A quantum dot of 18 unit cubes in three layers

Layer 1:
· · · · · · ·
· · · · · · ·
· A B · · · ·
C D E F · · ·
· · · G · · ·

Layer 2:
· · · · H · ·
· · · · I · ·
· · · · J K ·
· · · L M N O
· · · P Q · ·

Layer 3:
· · · · · · ·
· · · · · · ·
· · · · · R ·
· · · · · · ·
· · · · · · ·

Layers are stacked along z, with x to the right and y up the page. Bound the lowest eigenvalue λ of the continuum −∇² in the union of A to R, with ψ = 0 on its surface. How is the kinetic energy shared between the directions?

Bounds, including the ranges in percent, are rounded outwards (lower ones down, upper ones up). Gaps and those ranges come from the printed bounds.

Enlarging the dot lowers λ, so the enclosing 7×5×3 box gives λ ≥ π²(1/49 + 1/25 + 1/9) ≥ 1.692. The ball of the same volume 18, with a radius just under 1.6258, lies lower too (Faber–Krahn), so λ ≥ π²/1.6258² ≥ 3.733. Along a wall-to-wall chord of length ℓ, the kinetic energy is at least π²/ℓ² per unit probability. Summed over the axis-parallel chords through a point, 1/ℓ² is 1/16 + 1/4 + 1/4 = 9/16 in F and L; 1/4 + 1/4 + 1/4 = 3/4 in K and P; 1/25 + 1/16 + 1 = 441/400 in M; 1/25 + 1/4 + 1 = 129/100 in J and Q; 1/16 + 1/4 + 1 = 21/16 in D, E and N; 1/4 + 1/4 + 1 = 3/2 in A, B and G; and no less in C, H, I, O and R. So λ ≥ 9π²/16 ≥ 5.551.

A plane section, which costs at least its own lowest level (certified separately), can replace two of the chords. Each cube then pays for its section and for the chord normal to it.

normal | sections and their lower bounds | a cheapest cube | λ ≥
x | FGLP 4.93; KNR 9.58; HIJMQ 10.26; AD, BE 12.33; C, O 19.73 | F: 4.93 + π²/16 | 5.54
y | CDEFLMNO 8.43; GPQ, JKR 9.58; AB 12.33; H, I 19.73 | M: 8.43 + π²/25 | 8.82
z | HIJKLMNOPQ 3.53; ABCDEFG 4.46; R 19.73 | K: 3.53 + π²/4 | 5.99

The inscribed 2×2×1 box ABDE gives λ ≤ 3π²/2 ≤ 14.81. A better trial state mixes the normalized ground states of four boxes, each extended by zero: u₁ on FGLP (1×2×2, level 14.81), u₂ on JKMN (2×2×1, level 14.81), u₃ on LMPQ (2×2×1, level 14.81) and u₄ on CDEF (4×1×1, level 20.36). Where they overlap, (∫uᵢuⱼ, ∫∇uᵢ·∇uⱼ) is (0.360, 2.67) for u₁u₃; (0.0864, 0.481) for u₁u₄; (0.101, 0.500) for u₂u₃. These are rounded to the safe side, and ψ = 9u₁ + 4u₂ + 10u₃ + u₄ has ∫ψ² ≥ 272.4352 and ∫|∇ψ|² ≤ 3467.188, so λ ≤ 12.73.

Hersch's method gives each shared face its own number p, and adds p∫ψ² over that face to the energy on one side and −p∫ψ² on the other, which changes nothing in total. Each cube then separates into intervals with these Robin coefficients at their ends (∞ at walls), and λ is at least the lowest cube's level. The table gives each interval's two coefficients and its ground state, with rounded constants and coordinates measured within the cube, and adds up the exact levels, each rounded down.

cube | x ends: ground state | y | z | level ≥
A | (∞, −1.7): sinh(1.55x) | (0.4, ∞): sin(1.79(1−y)) | (∞, ∞): sin(πz) | −2.42 + 3.20 + 9.86 = 10.64
B | (1.7, ∞): sin(2.22(1−x)) | (−2.1, ∞): sinh(2.03(1−y)) | (∞, ∞): sin(πz) | 4.94 − 4.12 + 9.86 = 10.68
C | (∞, −3): sinh(2.98x) | (∞, ∞): sin(πy) | (∞, ∞): sin(πz) | −8.91 + 9.86 + 9.86 = 10.81
D | (3, −1.1): sinh(0.936x + 0.32) | (∞, −0.4): sin(1.26y) | (∞, ∞): sin(πz) | −0.88 + 1.59 + 9.86 = 10.57
E | (1.1, −2.1): cosh(2.12x + 0.58) | (∞, 2.1): sin(2.31y) | (∞, ∞): sin(πz) | −4.50 + 5.33 + 9.86 = 10.69
F | (2.1, ∞): sin(2.31(1−x)) | (0.8, ∞): sin(1.96(1−y)) | (∞, −0.5): sin(1.17z) | 5.33 + 3.83 + 1.35 = 10.51
G | (∞, ∞): sin(πx) | (∞, −0.8): sin(0.759y) | (∞, −1): z | 9.86 + 0.57 = 10.43
H | (∞, ∞): sin(πx) | (−3, ∞): sinh(2.98(1−y)) | (∞, ∞): sin(πz) | 9.86 − 8.91 + 9.86 = 10.81
I | (∞, ∞): sin(πx) | (−3, 3): exp(−3y) | (∞, ∞): sin(πz) | 9.86 − 9.00 + 9.86 = 10.72
J | (∞, 0.3): sin(1.74x) | (−1.6, 3): sinh(1.56(1−y) + 0.57) | (∞, ∞): sin(πz) | 3.03 − 2.42 + 9.86 = 10.47
K | (−0.3, ∞): sin(1.35(1−x)) | (0.1, ∞): sin(1.63(1−y)) | (∞, 3): sin(2.46z) | 1.82 + 2.66 + 6.03 = 10.51
L | (∞, 1): sin(2.03x) | (0.3, ∞): sin(1.74(1−y)) | (0.5, ∞): sin(1.84(1−z)) | 4.11 + 3.03 + 3.37 = 10.51
M | (−1, 1.3): sinh(0.956(1−x) + 0.94) | (0.4, 1.6): cos(1.23y − 0.31) | (∞, ∞): sin(πz) | −0.92 + 1.51 + 9.86 = 10.45
N | (−1.3, 3): sinh(1.20(1−x) + 0.43) | (∞, −0.1): sin(1.50y) | (∞, ∞): sin(πz) | −1.45 + 2.26 + 9.86 = 10.67
O | (−3, ∞): sinh(2.98(1−x)) | (∞, ∞): sin(πy) | (∞, ∞): sin(πz) | −8.91 + 9.86 + 9.86 = 10.81
P | (∞, 1.3): sin(2.12x) | (∞, −0.3): sin(1.35y) | (1, ∞): sin(2.03(1−z)) | 4.49 + 1.82 + 4.11 = 10.42
Q | (−1.3, ∞): sinh(0.978(1−x)) | (∞, −0.4): sin(1.26y) | (∞, ∞): sin(πz) | −0.96 + 1.59 + 9.86 = 10.49
R | (∞, ∞): sin(πx) | (∞, ∞): sin(πy) | (−3, ∞): sinh(2.98(1−z)) | 9.86 + 9.86 − 8.91 = 10.81

Hence λ ≥ 10.42, set by P, which beats the planes' 8.82. Subdividing tightens this. Each row below uses the optimal p on its grid for the lower bound, and Rayleigh–Ritz with piecewise triquadratic functions for the upper one. Graded parts grow as 1:3:5 from both ends.

parts per side | numbers p | functions | lower | upper | gap/upper | time
1 | 21 | 43 | 10.50 | 12.04 | 13% | 20 ms
2 equal | 300 | 687 | 11.02 | 11.84 | 6.9% | 60 ms
4 equal | 2928 | 7231 | 11.37 | 11.75 | 3.2% | 0.9 s
4 graded | 2928 | 7231 | 11.46 | 11.73 | 2.3% | 0.9 s
6 graded | 10476 | 26543 | 11.58 | 11.72 | 1.2% | 6.1 s

Let T be the ground state's kinetic energy along one axis. Multiplying that term by t is the same as dividing lengths along the axis by √t, and the new level is at most 11.72 + (t − 1)T.

axis | t | lower | upper | hence
x | 0.64 | 9.69 | 9.89 | T ≤ 5.64
x | 1.44 | 12.88 | 13.18 | T ≥ 2.63
y | 0.64 | 10.58 | 10.86 | T ≤ 3.17
y | 1.44 | 12.47 | 12.75 | T ≥ 1.70
z | 0.64 | 9.18 | 9.38 | T ≤ 7.06
z | 1.44 | 13.31 | 13.60 | T ≥ 3.61

With 11.58 ≤ λ ≤ 11.72, T is 22% to 49% of λ along x (the best trial state has 35.6%), 14% to 28% of λ along y (the best trial state has 20.2%) and 30% to 61% of λ along z (the best trial state has 44.2%).